Lower bounds from smaller clusters, for charges (−1, −1, −1, +3) of masses (1.5, 1.5, 1.5, 1)

Four point charges move in continuous three-dimensional space, with H = Σ pᵢ²/2mᵢ + Σᵢ<ⱼ qᵢqⱼ/rᵢⱼ and ħ = 1. Particles 1 to 4 have charges −1, −1, −1, +3 and masses 1.5, 1.5, 1.5, 1. E is the bottom of the spectrum, at zero total momentum. No exclusion principle is imposed, as if identical particles were bosons or all had different internal states. Labels such as 14 name groups of particles. Bound E by splitting H.

Bounds are rounded outwards (lower ones down, upper ones up). Gaps, and percentages of them, come from the printed numbers.

If H is split into pieces, E is at least the sum of their ground energies. An attraction −g/r with kinetic energy νk²/2, where the momentum k is conjugate to the separation, has the ground energy −g²/(2ν). An isolated pair has ν = 1/mᵢ + 1/mⱼ:
attracting pairs | g | ν | energy alone
14, 24, 34 | 3 | 5/3 | −2.7

Drop the repulsions (12, 13, 23) and divide each particle's kinetic energy equally among its attractions. Rounded down, the pairs get ν₁₄ = ν₂₄ = ν₃₄ = 1, so E ≥ −½[3 × 9/1] = −13.500. Tuning the shares was found to gain under 1%.

At zero total momentum p₁ can be eliminated, and any combination Σcₙpₙ with cⱼ − cᵢ = 1 (and c₁ = 0) is conjugate to the separation of i and j. A semidefinite program picks
k₁₄ = 0.69p₂ + 0.69p₃ + p₄, ν₁₄ = 1.397
k₂₄ = −0.69p₂ + 0.31p₄, ν₂₄ = 1.397
k₃₄ = −0.69p₃ + 0.31p₄, ν₃₄ = 1.397
To three decimals, Σνk² is 1.33p₂² + 1.33p₃² + 1.666p₄² + 1.33p₂·p₃ + 1.33p₂·p₄ + 1.33p₃·p₄, and twice the kinetic energy is 1.333p₂² + 1.333p₃² + 1.667p₄² + 1.333p₂·p₃ + 1.333p₂·p₄ + 1.333p₃·p₄. Unrounded, the latter minus the former is positive semidefinite. So E ≥ −½[3 × 9/1.397] ≥ −9.664.

A triple can also keep part of a repulsion. Each takes a positive part of the kinetic form, which fixes its three ν (rounded here, with their shares of the isolated values; the rest of each is spent in triples that lack that pair). Its energy is at least inf (hφ)/φ for its Hamiltonian h and any φ > 0 (Barta). Here log φ is a polynomial of 255 terms in compactified distances, and Bernstein expansions verify the infimum. With optimized shares:
124 (and likewise 134, 234): potential −1.5/r₁₄ − 1.5/r₂₄ + 1/r₁₂, with ν₁₄ = 0.8010 (48%), ν₂₄ = 0.8010 (48%), ν₁₂ = 0.4469 (34%). Its pair 14 alone would have −1.404, and the triple is above −1.8946.
So E ≥ −3 × 1.8946 ≥ −5.684.

From above, 200 correlated Gaussians give E ≤ −5.525, in ball arithmetic. Relative to that energy:
pieces | E ≥ | gap | seconds
pairs, equal shares | −13.500 | 144% | –
pairs, mixed momenta | −9.664 | 75% | 0.03
triples | −5.684 | 2.9% | 27
Thus −5.684 ≤ E ≤ −5.525, from the row for triples. Triples close 96% of the gap that pairs leave.

The rest is uncertified. The triples' own trial energies add up to −5.670, so up to about 8.8% of their gap comes from bounding them, and the rest from the splitting. With the repulsions dropped, the best triples would give about −9.50. In the Gaussian state the repulsion is 3.00 (12, 13, 23), or 72% of the pairs' gap of 4.139.

The relaxations' optimal ⟨1/r⟩, beside the Gaussian state's:
pairs | coupling | pairs' optimum | triples' optimum | Gaussians
12, 13, 23 | +1 | dropped | 0.95 | 1.00
14, 24, 34 | −3 | 2.15 | 1.6 | 1.56